Sturmian bounds for Be₂HeH₄¹³⁺ as a piece of the simple cubic lattice

Nuclei 1–7, of charges 1, 1, 4, 2, 4, 1, 1, are fixed at (0,0,0), (0,1,1), (1,0,0), (1,0,1), (1,1,1), (2,0,0) and (2,1,1), in units of 0.5. An electron in ℝ³, at distances r₁, …, r₇ from them, has H = −½Δ − 1/r₁ − 1/r₂ − 4/r₃ − 2/r₄ − 4/r₅ − 1/r₆ − 1/r₇ in atomic units. We enclose its ground energy E.

Bounds are rounded outwards (lower ones down, upper ones up), and the ratios Mv/v up for E's lower bound and down for its upper one. Gaps and percentages of −E come from the printed bounds.

The point group C₂v makes the sites within {1,2,6,7} and {3,5} equivalent. The table gives the distances Rᵢⱼ, the potential of the other charges Zⱼ, and ⟨H⟩ (rounded up) in each nucleus's own 1s orbital. Distances, overlaps and matrices are shown rounded, but used unrounded.
site | to 1 | to 2 | to 3 | to 4 | to 5 | to 6 | to 7 | Σ Zⱼ/Rᵢⱼ | 1s energy
1 | 0 | 0.707 | 0.5 | 0.707 | 0.866 | 1 | 1.22 | 18.7 | −11.0
3 | 0.5 | 0.866 | 0 | 0.5 | 0.707 | 0.5 | 0.866 | 16.0 | −23.4
4 | 0.707 | 0.707 | 0.5 | 0 | 0.5 | 0.707 | 0.707 | 21.7 | −18.5
Site 3 gives E ≤ −23.4, and merging all 14 units of charge gives E ≥ −98.

In the inner product of −½Δ + k²/2, k/rᵢ = Σₙ Pᵢₙ/n, where Pᵢₙ projects on the n² Sturmians of shell n about site i (hydrogen orbitals, all with exponent k). So H ≥ −k²/2 exactly when K = Σ ZᵢPᵢₙ/n is at most k (Birman–Schwinger). Past shell N, replacing 1/n by 1/(N+1) raises K and gives a lower bound on E, while replacing it by 0 gives an upper bound. As Σₙ Pᵢₙ = 1, either leaves a finite matrix.

For N = 1, K ≤ 7 + ½Σ ZᵢPᵢ₁, and that sum's nonzero eigenvalues are those of Mᵢⱼ = S(Rᵢⱼ)Zⱼ, with the overlap S(R) = (1+kR)e^(−kR). For a positive v, the top one lies between the least and greatest (Mv)ᵢ/vᵢ (Collatz–Wielandt). At k = 9.2, S(0.5) = 0.056, S(0.707) = 0.011, S(0.866) = 0.0031, S(1) = 0.0010 and the rest are under 0.0005. Here are M, with its columns summed over equivalent sites, and a v:
M | 1,2,6,7 | 3,5 | 4 | v | Mv/v
1 | 1.012 | 0.238 | 0.022 | 1 | 1.273
3 | 0.119 | 4.045 | 0.113 | 1 | 4.277
4 | 0.045 | 0.450 | 2 | 1 | 2.496
So K ≤ 7 + 4.277/2 ≤ 9.2, and E ≥ −42.32.
For the upper bound, K ≥ Σ ZᵢPᵢ₁. At k = 5.1, S(0.5) = 0.277, S(0.707) = 0.125, S(0.866) = 0.065, S(1) = 0.037 and S(1.22) = 0.014. Here are M, with its columns summed over equivalent sites, and a v:
M | 1,2,6,7 | 3,5 | 4 | v | Mv/v
1 | 1.176 | 1.370 | 0.250 | 3 | 5.330
3 | 0.685 | 4.500 | 0.554 | 8 | 5.173
4 | 0.500 | 2.218 | 2 | 6 | 5.206
So K reaches 5.173 ≥ 5.1, and E ≤ −13.005.

More shells, with k tuned, give these bounds in interval arithmetic. Only functions invariant under C₂v are needed, as the ground state is positive.
N | functions | tail 14/(N+1) | lower | upper | gap/(−E) | time
1 | 3 | 7 | −40.9 | −13.2 | 107% | 20 ms
2 | 12 | 14/3 | −29.4 | −19.3 | 39% | 10 ms
3 | 31 | 7/2 | −27.0 | −23.6 | 13% | 10 ms
4 | 63 | 14/5 | −26.4 | −25.2 | 4.6% | 20 ms
6 | 181 | 2 | −26.15 | −25.81 | 1.3% | 40 ms
8 | 394 | 14/9 | −26.08 | −25.92 | 0.62% | 0.1 s
12 | 1217 | 14/13 | −26.037 | −25.984 | 0.20% | 1.6 s
14 | 1883 | 14/15 | −26.031 | −25.995 | 0.14% | 3.8 s
From N = 8 to 14 the gap falls like N^−2.7. The upper bound passes site 3's −23.4 by N = 3. An uncertified Ritz calculation in 382 Gaussians gives −26.017.

A cut only misprices the weight beyond it. Here, uncertified, are the N = 14 trial state's weights ⟨Pᵢₙ⟩ in percent, the Gaussians' ⟨1/rᵢ⟩ = −∂E/∂Zᵢ, and the same derivative of the N = 2 lower bound.
site | n=1 | 2 | 3 | 4 | 5 | n>5 | ⟨1/rᵢ⟩ | at N=2
1 | 3.2 | 18.5 | 37.1 | 25.4 | 7.3 | 8.5 | 1.60 | 2.28
3 | 36.0 | 27.2 | 20.7 | 9.6 | 2.5 | 4.0 | 2.86 | 4.20
4 | 22.2 | 42.3 | 25.4 | 4.0 | 2.6 | 3.5 | 2.56 | 2.79
So ⟨−½Δ⟩ ≈ −26.02 + 4×1.60 + 8×2.86 + 2×2.56 ≈ 8.4. Cutting only some sites from 8 shells to 2 drops the lower bound from −26.08 to −27.17 for {1,2,6,7} (4.2% of −E), −27.08 for {3,5} (3.8%) and −26.25 for {4} (0.65%).

Taking one nucleus away, with the others fixed, releases its repulsion less the rise in E:
removed | N | new E | repulsion lost | net energy released
1 | 7 | [−24.55, −24.34] | [18.677, 18.678] | [16.98, 17.24]
3 | 9 | [−18.406, −18.311] | [63.865, 63.866] | [56.14, 56.28]
4 | 15 | [−21.372, −21.338] | [43.313, 43.314] | [38.620, 38.691]
Losing nucleus 3 provably releases most among these.